Bounds on the addition energy of a seven-site piece of the triangular lattice in the Hubbard model

The sites, with one orbital each, lie on a triangular grid:

 1   2   3
   4       5
     6   7

The eight nearest-neighbour bonds are 1–2–3, 6–7, 1–4, 2–4, 3–5, 4–6 and 5–7. The Hamiltonian is H = −Σ tᵢⱼhᵢⱼ + U Σ nᵢ↑nᵢ↓, where hᵢⱼ = Σσ (c†ᵢσ cⱼσ + h.c.) hops along a bond. The hopping tᵢⱼ is −0.5 on 3–5 and 6–7, and −1 on the other bonds, with U = 2.

E(N) is the lowest energy of this finite lattice model with N electrons and any spin. We bound Δ = E(5) + E(3) − 2E(4).

Bounds are rounded outwards (lower ones down, upper ones up). Differences and percentages come from the printed numbers.

The one-electron levels are −1.725, −1.327, −1, −0.142, 0.725, 1.142 and 2.327, so four free electrons close a shell below a gap of 0.327. Site by site, the frontier orbitals are (0.63, −0.42, 0.34, −0.42, −0.07, 0.34, −0.07) at −1.327 and (0, 0.32, 0, −0.32, −0.63, 0, 0.63) at −1.

energy | N = 3 | N = 4 | N = 5 | second difference
free electrons | −4.777 | −6.104 | −7.104 | 0.327
least interaction energy | 0 | 0 | 0 | 0
best determinant found (upper bounds) | −4.250 | −4.914 | −5.396 | 0.182
numerical eigenvector (upper bounds) | −4.366 | −5.134 | −5.736 | 0.166

The numerical eigenvectors have spins 1/2, 0 and 1/2. To prove Δ > 0, lower bounds on E(3) and E(5) must add up to more than 2×(−5.134) = −10.268. For each N we minimize ⟨H⟩ over moments for which ⟨A†B⟩ is a positive semidefinite matrix and ⟨A†(Σnᵢ − N)⟩ = 0, averaging over the symmetry (2↔4, 3↔6, 5↔7), and verify the dual solution in interval arithmetic. For N = 3 and 5 every multiplet has a member with total Sᶻ = ½, so that is fixed too. Operators that lead to an impossible sector are set to annihilate the state. Rung 0 draws A and B from 1, cᵢσ, nᵢ, nᵢ↑nᵢ↓, cᵢ↑cᵢ↓ and the spins Sᵢ, and each later rung adds a family, all together with adjoints, spin-rotated images and i ↔ j.

rung | added | most moments | seconds | E(3) ≥ | E(4) ≥ | E(5) ≥ | Δ ≥ | Δ ≤
0 | – | 159 | 0.2 | −4.777 | −6.104 | −7.104 | −1.613 | 2.106
1 | nᵢ↓cᵢ↑ on the 7 sites | 225 | 0.2 | −4.536 | −5.623 | −6.060 | −0.328 | 1.144
2 | Sᶻᵢcⱼ↑ + S⁻ᵢcⱼ↓ on the 8 bonds | 503 | 0.9 | −4.419 | −5.329 | −5.826 | 0.023 | 0.556
3 | Sᶻᵢcₖ↑ + S⁻ᵢcₖ↓ on the 8 pairs i, k two bonds apart | 991 | 3.1 | −4.394 | −5.256 | −5.793 | 0.081 | 0.410
4 | nᵢcⱼ↑ on the 8 bonds | 1533 | 8.9 | −4.380 | −5.219 | −5.773 | 0.115 | 0.336
5 | c†c and cc on all 21 pairs (the D, Q and G conditions) | 2116 | 23 | −4.367 | −5.165 | −5.755 | 0.146 | 0.228
6 | c†ⱼ↓cᵢ↑cᵢ↓ on the 8 bonds | 2717 | 30 | −4.367 | −5.156 | −5.748 | 0.153 | 0.210

Rung 2 is the first to prove Δ > 0. By the last, four electrons are favoured over both 3 and 5 for every chemical potential between −5.134 + 4.367 = −0.767 and −5.748 + 5.134 = −0.614. The last brackets on the three energies are 0.001, 0.022 and 0.012 wide, which makes that on Δ 0.057 wide, or 34% of the trial states' |Δ|.

Rung 6 gives these bounds when it is told less about the sector.

rung 6 with | E(3) ≥ | E(4) ≥ | E(5) ≥ | Δ ≥ | Δ ≤
no condition on Sᶻ | −4.372 | −5.156 | −5.758 | 0.138 | 0.210
only ⟨Σnᵢ⟩ = N | −4.373 | −5.157 | −5.759 | 0.136 | 0.212

These are some of the last rung's uncertified moments, with the symmetry-averaged trial states' in brackets.

moment | N = 3 | N = 4 | N = 5
⟨n₁⟩ | 0.462 (0.462) | 0.668 (0.697) | 0.733 (0.730)
⟨n₂⟩ | 0.575 (0.575) | 0.704 (0.705) | 0.881 (0.883)
⟨n₃⟩ | 0.373 (0.373) | 0.544 (0.566) | 0.665 (0.666)
⟨n₅⟩ | 0.321 (0.321) | 0.418 (0.381) | 0.588 (0.586)
Σ⟨nᵢ↑nᵢ↓⟩ | 0.101 (0.101) | 0.259 (0.295) | 0.487 (0.500)

Around other electron numbers, rung 5 gives:

N | E(N) ≥ | E(N) ≤ | Δ ≥ | trial Δ | Δ ≤
2 | −3.214 | −3.213 | – | – | –
3 | −4.367 | −4.366 | 0.353 | 0.385 | 0.387
4 | −5.165 | −5.134 | 0.146 | 0.166 | 0.228
5 | −5.755 | −5.736 | 0.355 | 0.409 | 0.447
6 | −5.952 | −5.929 | 0.701 | 0.747 | 0.793
7 | −5.402 | −5.375 | 0.493 | 0.549 | 0.603
8 | −4.305 | −4.272 | – | – | –